Random isotopes in a harmonic body-centred cubic lattice: the zero-point energy

Atoms of mass 1 on the infinite body-centred cubic lattice have one displacement x each. A site has 8 neighbours. A bond costs ½K(x_i − x_j)², with K = 1. Independently, with probability 1/4, each atom has its mass multiplied by 4.
Bound the quantum ground-state energy per atom, e, with ħ = 1.

Bounds and ranges, including those in percent, are rounded outwards (lower ends down, upper ends up). Gaps and other percentages come from the printed bounds.

Let ξ = 1 or 1/4 be the factor on an atom's inverse mass, so that ξ_k = ⟨ξᵏ⟩ = 13/16, 49/64, 193/256, 769/1024, 3073/4096. With D the force-constant matrix in mass-weighted coordinates, e = ½ tr √D per atom. This is 1.387305 to 1.387345 if every ξ = 1, and 0.693652 to 0.693673 if every ξ = 1/4. It is jointly concave in the ξ's and, as a trace norm, jointly convex in their square roots. By Jensen's inequality, the uniform crystal with ξ = 13/16 gives e ≤ 1.25054, and that with ξ = 49/64 = ⟨√ξ⟩² gives e ≥ 1.21389. The latter is also the energy of two pure domains, up to rounding.

At most μ₀ = 1 mode per atom can have ω > 0. The moments μ_k = tr Dᵏ per atom are sums over closed walks on the atoms. Staying has the weight 8/m, and stepping along a bond −K/m. Using one atom j times brings a factor ξ_j:
μ₁ = 8ξ₁ = 13/2
μ₂ = 64ξ₂ + 8ξ₁² = 1737/32
μ₃ = 512ξ₃ + 192ξ₁ξ₂ = 8087/16
μ₄ = 4096ξ₄ + 2048ξ₁ξ₃ + 1032ξ₂² + 112ξ₁²ξ₂ + 96ξ₁⁴ = 10309397/2048
μ₅ = 32768ξ₅ + 20480ξ₁ξ₄ + 20800ξ₂ξ₃ + 2240ξ₁²ξ₃ + 2240ξ₁ξ₂² + 3840ξ₁³ξ₂ = 54113121/1024

Now 2e sums ω over the modes, and μ_k sums ω²ᵏ. By Hölder's inequality, e ≤ ½√(μ₀μ₁) ≤ 1.2748 and e ≥ ½√(μ₁³/μ₂) ≥ 1.1246. Polynomials that are nonnegative for ω ≥ 0 and have no odd power beyond ω, summed over the modes, do better:
(ω − 2)²(ω − 3)²(ω² + 10ω + 31) = ω⁶ − 32ω⁴ + 583ω² − 1500ω + 1116 ≥ 0, so 3000e ≤ 1116μ₀ + 583μ₁ − 32μ₂ + μ₃, or e ≤ 1.2247.
ω(ω − 3)⁴(ω³ + 12ω² + 52.2ω + 86.4) = ω⁸ − 37.8ω⁶ + 567ω⁴ − 5103ω² + 6998.4ω ≥ 0, so 13996.8e ≥ 5103μ₁ − 567μ₂ + 37.8μ₃ − μ₄, or e ≥ 1.1762.

Such polynomials with n double roots need the moments up to μ_2n, and the best roots are Gauss nodes. The moments are exact, from an expansion in the fluctuations of ξ with the listed number of terms.
n | μ_2n/μ_(2n−1) | terms | e ≥ | e ≤ | gap/upper bound | seconds from n − 1 to n
2 | 9.96 | 468 | 1.185 | 1.224 | 3.2% | 0.002
3 | 11.0 | 5020 | 1.2064 | 1.2167 | 0.85% | 0.006
4 | 11.8 | 50352 | 1.2119 | 1.2157 | 0.31% | 0.06
5 | 12.3 | 485240 | 1.21344 | 1.21527 | 0.15% | 0.7
The moments haven't caught up with the lower bound from uniform crystals, and 1.21389 ≤ e ≤ 1.21527.

The random mixture lies at most 0.12% above two pure domains. At other probabilities, with n = 4 or the domains for the lower bound:
probability | μ₁ | μ₂ | e ≥ | e ≤ | excess over domains
0.1 | 7.4 | 64.845 | 1.31793 (domains) | 1.31899 | at most 0.080%
0.5 | 5 | 37.125 | 1.04047 (domains) | 1.04274 | at most 0.22%
0.75 | 3.5 | 20.53125 | 0.86706 (domains) | 0.86884 | at most 0.21%
0.9 | 2.6 | 10.845 | 0.76301 (domains) | 0.76422 | at most 0.16%